Weighted clusters for the spin-1 bilinear-biquadratic model on the plaquette square lattice, J = (−1, −0.8), b = 4

Spins 1 sit on the infinite plaquette square lattice. Its 2D cell has four sites (A1 to A4), and A2(0,−1) is A2 shifted by (0,−1) cells. Each cell's eight bonds form two symmetry classes:
class 1, J₁ = −1: A1–A2, A1–A4, A2–A3, A3–A4 (making squares)
class 2, J₂ = −0.8: A1–A2(0,−1), A1–A4(−1,0), A2–A3(−1,0), A3–A4(0,1) (making squares)
H = Σ J [Sᵢ·Sⱼ + b (Sᵢ·Sⱼ)²] counts each bond once, with b = 4 and ħ = 1. Bound the ground-state energy per site, e.

Bounds are rounded outwards (lower ones down, upper ones up), and a tiny safety margin can shift even round values. Unless stated otherwise, gaps and percentages come from the printed numbers.

Let c₁, c₂ be the means of ⟨S·S⟩ over each class and q₁, q₂ those of ⟨(S·S)²⟩ over each class. Then e = −c₁ − 0.8 c₂ − 4q₁ − 3.2 q₂. One bond has S·S = −2, −1, 1 at total spin 0, 1, 2, with levels −14, −3, −5 in class 1; −11.2, −2.4, −4 in class 2. Term by term, e ≥ −14 − 11.2 = −25.2000.

Any state bounds e from above. These repeat a unit along the given cell vectors, perhaps with commuting or disjoint gates on top, so that interval arithmetic can evaluate them on the infinite lattice.
optimized unit | repeated by | e ≤
four unentangled spins | (1,0) (0,1) | −14.4 + 10⁻⁶
one 8-site cluster | (1,0) (0,2) | −15.5286
one 8-site cluster joined by two 3-site and one 2-site gate | (1,0) (0,2) | −15.7472

For Anderson's cluster bound, spread one cell's total couplings, −4 for c₁, −3.2 for c₂, −16 for q₁ and −12.8 for q₂, over the matching terms in a cluster, to make an operator W. Averaged over its symmetry copies, ⟨W⟩ = 4e in the ground state, so e ≥ λ/4 for its lowest eigenvalue λ. The weights can be tuned, and other terms added with weights that cancel over equivalent places, since neither changes that average. These are five of 37 clusters tried with tuned weights, each the best trade-off of bound and simplicity in its size range, except IV, picked as a weaker contrast:
I, A1 with its four neighbours: A1, A2(0,−1), A4(−1,0), A2, A4
II, A1 with its four neighbours and one further site: A1, A2, A4, A3, A2(0,−1), A4(−1,0)
III, a class-1 bond with its six neighbours: A1, A2, A3(−1,0), A4(−1,0), A3, A4, A1(0,1), A2(0,−1)
IV, A1 with its four neighbours and three further sites: A1, A2, A4, A3, A2(0,−1), A4(−1,0), A2(1,0), A4(0,1)
V, A1 with its four neighbours and five further sites: A1, A2, A4, A3, A2(0,−1), A4(−1,0), A3(−1,0), A3(0,−1), A1(1,0), A1(0,1)

The table has certified lower bounds on e, with the number of free weights in brackets. The gap is from a row's best bound to the best trial state's energy, relative to 6.1472, that state's depth below the infinite-temperature energy −9.6.
cluster | sites | bonds by class | equal weights | tuned weights | added pair terms | added four-site terms | gap | seconds
I | 5 | 2+2 | −17.0226 | none free | none free | none free | 21% | <0.1
II | 6 | 4+2 | −17.6618 | −17.0024 (2) | −16.9392 (4) | none free | 19% | 0.3
III | 8 | 5+4 | −17.5653 | −16.6714 (8) | −16.6687 (14) | −16.6687 (34) | 15% | 3
IV | 8 | 4+4 | −16.8051 | none free | −16.6625 (2) | none free | 15% | 0.7
V | 10 | 6+6 | −17.2529 | −16.4876 (8) | −16.3984 (28) | not run | 11% | 53
On V, tuned weights close 51% of the gap from −17.2529 and added pair terms 5.9%.

Number the sites of V from 1 to 10. Each row's terms share its weight evenly.
for | terms | equal weight | mean in a ground state of that W | tuned weight
c₁ | 1–2, 1–3 | −4/3 | −0.591 | −7.2
c₁ | 2–4, 3–4 | −4/3 | −0.721 | 1.3
c₁ | 5–8, 6–7 | −4/3 | −1.582 | 1.9
c₂ | 1–5, 1–6 | −16/15 | −0.452 | −2.1
c₂ | 2–7, 3–8 | −16/15 | −0.362 | −1.4
c₂ | 2–10, 3–9 | −16/15 | −0.669 | 0.3
q₁ | 1–2, 1–3 | −16/3 | 2.421 | −14.9
q₁ | 2–4, 3–4 | −16/3 | 2.601 | −2.3
q₁ | 5–8, 6–7 | −16/3 | 3.544 | 1.2
q₂ | 1–5, 1–6 | −64/15 | 2.137 | −6.4
q₂ | 2–7, 3–8 | −64/15 | 2.040 | −3.9
q₂ | 2–10, 3–9 | −64/15 | 2.565 | −2.5
Equal weights let q₁ be 2.421 on 1–2 but 3.544 on the equivalent 5–8. Tuning gives these two terms the weights −7.5 and 0.60, and both means become 2.539 in a mixture of the tuned W's lowest states. For total Sᶻ = 0, 1, 2, 3, 4, W's lowest levels are −65.9529, −65.9430, −65.9430, −65.2064, −64.6640, and no other sector goes below the least of them. With these rounded weights, interval Cholesky factorization proves W ≥ −65.9529, so e ≥ −16.4883. The table's −16.4876 comes from a separate certificate, with the weights tuned to seven decimals.

That optimum still tells apart operators that the lattice makes equivalent. Added terms equalize the sets (a), (b) and (c) in turn, each the best of up to four tried, using six of the 20 further free weights.
set | added terms | mean just before its turn | weight
(a) | (S·S)² on 2–8, 3–7 | 1.869 | −0.7
(a) | (S·S)² on 2–9, 3–10 | 1.862 | −0.6
(a) | (S·S)² on 4–5, 4–6 | 2.179 | 1.3
(b) | (S·S)² on 1–9, 1–10 | 1.846 | −0.8
(b) | (S·S)² on 2–5, 3–6 | 1.845 | −0.6
(b) | (S·S)² on 4–7, 4–8 | 1.984 | 1.4
(c) | (S·S)² on 1–7, 1–8 | 1.822 | −0.7
(c) | (S·S)² on 2–6, 3–5 | 1.808 | −0.6
(c) | (S·S)² on 4–9, 4–10 | 1.952 | 1.3
The twelve earlier weights are now 0.1, −5.8, 1.7, −0.8, −2.2, −0.2, −8.1, −9.1, 1.2, −3.9, −5.3, −3.6. With this rounding, W ≥ −65.6483, so e ≥ −16.4121, a gain of 0.0762. With unrounded weights, the three steps bring 43%, 33% and 24% of the gain. The table's −16.3984 comes from a separate certificate, with all 28 free weights tuned to seven decimals.

The best lower bound is the table's entry for V with added pair terms, whose certificate isn't printed. So −16.3984 ≤ e ≤ −15.7472, which is 1.3472 to 1.9984 below the unentangled state's −14.4. Diagonalizing 12 sites with periods (1,1) (1,−2) gives an uncertified −16.3572.
uncertified mean | optimum of cluster V | best trial state | difference × coefficient in e
c₁ | −0.6921 | −0.6185 | −0.0736
c₂ | −0.4897 | −0.2789 | −0.1686
q₁ | 2.5351 | 2.4971 | 0.1520
q₂ | 2.2943 | 2.0626 | 0.7414
The last column adds up to 0.6512, which is cluster V's gap.

Retuning cluster III, without added terms, at other values of b gives these bounds, beside its uncertified means:
b | e ≥ | c₁ | c₂ | q₁ | q₂
1 | −3.6001 | 0.21 | 0.21 | 1.79 | 1.79
2 | −7.8511 | −0.52 | −0.38 | 2.47 | 2.33
3 | −12.2328 | −0.64 | −0.47 | 2.54 | 2.35
5 | −21.1395 | −0.77 | −0.60 | 2.58 | 2.37
6 | −25.6222 | −0.80 | −0.63 | 2.59 | 2.37
8 | −34.6090 | −0.84 | −0.67 | 2.60 | 2.38
Used as a trial state at another b, the original ground state has energy e + (−q₁ − 0.8 q₂)(b − 4), which can't be below that row's bound. Since e ≤ −15.7472, b = 8 gives q₁ + 0.8 q₂ ≤ (−34.6090 + 15.7472)/(−4) ≤ 4.716 and b = 1 gives q₁ + 0.8 q₂ ≥ (−3.6001 + 15.7472)/3 ≥ 4.049.